Order of two Bloch levels at Γ in a square lattice with plane group p4gm

A particle in the infinite continuum has H = −∇² + V, with

V = 3 C₁ − 0.6 C₂ + 0.8 C₃
C₁ = cos x cos y
C₂ = cos 2x + cos 2y
C₃ = sin 4x sin y − sin x sin 4y

Lengths are in units of a/2π and energies of (2πħ/a)²/2m, for a square of side a. Reciprocal vectors G = (h, j) have integer entries, and |G|² = h² + j².

At Bloch vector k = (0, 0), sector A is even under (x, y) → (−y + π, −x + π), and odd under (−x + π, y + π). Sector B is even under (x + π, −y + π), and odd under (−x + π, y + π). Bound their lowest levels, E_A and E_B, and Δ = E_B − E_A.

Bounds are rounded outwards (lower ones down, upper ones up). Percentages, and bounds on Δ for this V, come from the printed numbers.

Term by term V ≥ −(3×1 + 0.6×2 + 0.8×2) = −5.8, and subdividing the cell proves V ≥ v = −4.22.

Sector A has symmetrized waves of kinetic energy 1, 2, 5, …, of which twelve are needed.

function | kinetic energy t | mean square
f₁ = cos x − cos y | 1 | 1
f₂ = cos 2x cos y − cos x cos 2y | 5 | 1/2
f₃ = sin 2x sin 2y | 8 | 1/4
f₄ = cos 3x − cos 3y | 9 | 1
f₅ = sin 3x sin y + sin x sin 3y | 10 | 1/2
f₆ = cos 3x cos 2y − cos 2x cos 3y | 13 | 1/2
f₇ = cos 4x cos y − cos x cos 4y | 17 | 1/2
f₈ = sin 3x sin 3y | 18 | 1/4
f₉ = sin 4x sin 2y + sin 2x sin 4y | 20 | 1/2
f₁₀ = sin 5x sin y + sin x sin 5y | 26 | 1/2
f₁₁ = sin 5x sin 3y + sin 3x sin 5y | 34 | 1/2
f₁₂ = sin 6x sin 2y + sin 2x sin 6y | 40 | 1/2

C₁f₁ = −(1/2) f₁ + (1/2) f₂
C₂f₁ = (1/2) f₁ − f₂ + (1/2) f₄
C₃f₁ = (1/2) f₅ − (1/2) f₉ + (1/2) f₁₀
Vf₁ = −1.8 f₁ + 2.1 f₂ − 0.3 f₄ + 0.4 f₅ − 0.4 f₉ + 0.4 f₁₀
C₁f₂ = (1/4) f₁ − (1/4) f₂ + (1/4) f₄ + (1/4) f₆
C₂f₂ = −(1/2) f₁ + (1/2) f₂ − (1/2) f₆ + (1/2) f₇
C₃f₂ = (1/2) f₃ + (1/4) f₅ − (1/2) f₈ + (1/4) f₁₀ − (1/4) f₁₁ + (1/4) f₁₂
Vf₂ = 1.05 f₁ − 1.05 f₂ + 0.4 f₃ + 0.75 f₄ + 0.2 f₅ + 1.05 f₆ − 0.3 f₇ − 0.4 f₈ + 0.2 f₁₀ − 0.2 f₁₁ + 0.2 f₁₂

So f₁ has energy θ = 1 − 1.8 = −0.8, and squared couplings (after normalization) w₂ = 2.1²/2 = 2.205, w₄ = 0.3² = 0.09, w₅ = 0.4²/2 = 0.08, w₉ = 0.4²/2 = 0.08 and w₁₀ = 0.4²/2 = 0.08. Orthogonal to f₁ and f₂, H ≥ t + v ≥ 2 − 4.22 = −2.22. So E = −2.23 is a lower bound if the Schur complement of H − E on f₁ and f₂ is nonnegative. Each other function lowers that by at most the product of its couplings over t + v − E, which leaves [[a, b], [b, c]], with
a = 1.43 − 0.09/7.01 − 0.08/8.01 − 0.08/18.01 − 0.08/24.01 ≥ 1.399
c = 3.09 − 0.04/6.01 − 0.5625/7.01 − 0.02/8.01 − 0.55125/11.01 − 0.045/15.01 − 0.04/16.01 − 0.02/24.01 − 0.02/32.01 − 0.02/38.01 ≥ 2.943
|b| = |1.05 + 0.225/7.01 − 0.04/8.01 − 0.04/24.01| ≤ 1.076
As a > 0 and ac ≥ b², E_A ≥ −2.23. From above, f₁ + u f₂ has energy (−0.8 + 2.1 u + 1.975 u²)/(1 + 0.5 u²), and u = −0.41 gives E_A ≤ −1.22.

Sector B starts at t = 1, 2, 4, …, of which 17 are needed.

function | t | mean square
g₁ = sin y | 1 | 1/2
g₂ = cos 2x sin y | 5 | 1/4
g₃ = cos x sin 2y | 5 | 1/4
g₄ = sin 2x cos 2y | 8 | 1/4
g₅ = sin 3y | 9 | 1/2
g₆ = sin 3x cos y | 10 | 1/4
g₇ = sin x cos 3y | 10 | 1/4
g₈ = cos 3x sin 2y | 13 | 1/4
g₉ = cos 2x sin 3y | 13 | 1/4
g₁₀ = sin 4x | 16 | 1/2
g₁₁ = cos x sin 4y | 17 | 1/4
g₁₂ = sin 3x cos 3y | 18 | 1/4
g₁₃ = sin 4x cos 2y | 20 | 1/4
g₁₄ = sin 5x cos y | 26 | 1/4
g₁₅ = sin x cos 5y | 26 | 1/4
g₁₆ = sin 5x cos 3y | 34 | 1/4
g₁₇ = sin 2x cos 6y | 40 | 1/4

C₁g₁ = (1/2) g₃
C₂g₁ = −(1/2) g₁ + g₂ + (1/2) g₅
C₃g₁ = −(1/2) g₇ + (1/2) g₁₀ − (1/2) g₁₃ + (1/2) g₁₅
Vg₁ = 0.3 g₁ − 0.6 g₂ + 1.5 g₃ − 0.3 g₅ − 0.4 g₇ + 0.4 g₁₀ − 0.4 g₁₃ + 0.4 g₁₅
C₁g₃ = (1/4) g₁ + (1/4) g₂ + (1/4) g₅ + (1/4) g₉
C₂g₃ = (1/2) g₃ + (1/2) g₈ + (1/2) g₁₁
C₃g₃ = −(1/4) g₄ + (1/4) g₆ − (1/4) g₁₂ + (1/4) g₁₄ − (1/4) g₁₆ + (1/4) g₁₇
Vg₃ = 0.75 g₁ + 0.75 g₂ − 0.3 g₃ − 0.2 g₄ + 0.75 g₅ + 0.2 g₆ − 0.3 g₈ + 0.75 g₉ − 0.3 g₁₁ − 0.2 g₁₂ + 0.2 g₁₄ − 0.2 g₁₆ + 0.2 g₁₇

Here θ = 1 + 0.3 = 1.3, and w₂ = 0.6²/2 = 0.18, w₃ = 1.5²/2 = 1.125, w₅ = 0.3² = 0.09, w₇ = 0.4²/2 = 0.08, w₁₀ = 0.4² = 0.16, w₁₃ = 0.4²/2 = 0.08 and w₁₅ = 0.4²/2 = 0.08. Keeping g₁ and g₃, with E = −2.23 below 2 − 4.22:
a = 3.53 − 0.18/3.01 − 0.09/7.01 − 0.08/8.01 − 0.16/14.01 − 0.08/18.01 − 0.08/24.01 ≥ 3.428
c = 3.465 − 0.28125/3.01 − 0.02/6.01 − 0.5625/7.01 − 0.02/8.01 − 0.32625/11.01 − 0.045/15.01 − 0.02/16.01 − 0.02/24.01 − 0.02/32.01 − 0.02/38.01 ≥ 3.249
|b| = |0.75 + 0.225/3.01 + 0.225/7.01| ≤ 0.857
As a > 0 and ac ≥ b², E_B ≥ −2.23. From above, g₁ + u g₃ has energy (1.3 + 1.5 u + 2.35 u²)/(1 + 0.5 u²), and u = −0.4 gives E_B ≤ 1.00.

So far −1.01 ≤ Δ ≤ 3.23, which leaves the order open. Now let P project on a sector's n functions of least kinetic energy, listed above or not. Ritz's upper bound ignores the rest. Schur's lower bound keeps the couplings to them, but lowers V to −4.22 among them. Aronszajn's lowers W = V + 4.22 ≥ 0 to WP(PWP)⁻¹PW, and also bounds the second level, which Temple's inequality needs.

sector | n | Ritz (upper) | Schur | Aronszajn | Temple | (upper − best lower)/splitting | time
A | 1 | −0.80 | −2.23 | −2.23 | no bound | 68% | 5 ms
A | 3 | −1.226 | −1.309 | −1.297 | −1.407 | 3.4% | 4 ms
A | 7 | −1.2725 | −1.2822 | −1.2817 | −1.3189 | 0.44% | 4 ms
A | 16 | −1.28057 | −1.28071 | −1.28070 | −1.28183 | 0.0062% | 4 ms
A | 36 | −1.28068995 | −1.28068999 | −1.28068999 | −1.28069070 | 1.9×10⁻⁶% | 6 ms
B | 1 | 1.30 | −2.23 | −2.23 | no bound | 168% | 3 ms
B | 3 | 1.30 | −0.16 | 0.02 | no bound | 61% | 3 ms
B | 7 | 0.861 | 0.798 | 0.803 | −0.466 | 2.8% | 3 ms
B | 17 | 0.8227 | 0.8191 | 0.8192 | 0.6662 | 0.17% | 4 ms
B | 40 | 0.8196838 | 0.8196767 | 0.8196768 | 0.8189419 | 0.00033% | 6 ms

Hence 2.10036675 ≤ Δ ≤ 2.10037379, and A is lower. Among all the levels at this k (uncertified), E_A is band 2 and E_B is shared by bands 3 and 4.

First-order perturbation theory gives Δ = 2.1. Second order gives −0.8 − 2.205/4 − 0.09/8 − 0.08/9 − 0.08/19 − 0.08/25 ≈ −1.379 for A, which is provably too low, by about 4.7% of |Δ|. For B it gives 1.3 − 1.305/4 − 0.09/8 − 0.08/9 − 0.16/15 − 0.08/19 − 0.08/25 ≈ 0.936, which is provably too high, by about 5.5% of |Δ|.

By Hellmann–Feynman, ⟨C⟩ is a level's slope in that term's amplitude. The means in the converged states are uncertified, and the last column is proved.

term | mean in f₁ | in state A | in g₁ | in state B | Δ without the term
C₁ | −1/2 | −0.69 | 0 | −0.26 | [0.588, 0.589]
C₂ | 1/2 | 0.96 | −1/2 | −0.10 | [1.43, 1.44]
C₃ | 0 | −0.03 | 0 | −0.07 | [2.11, 2.12]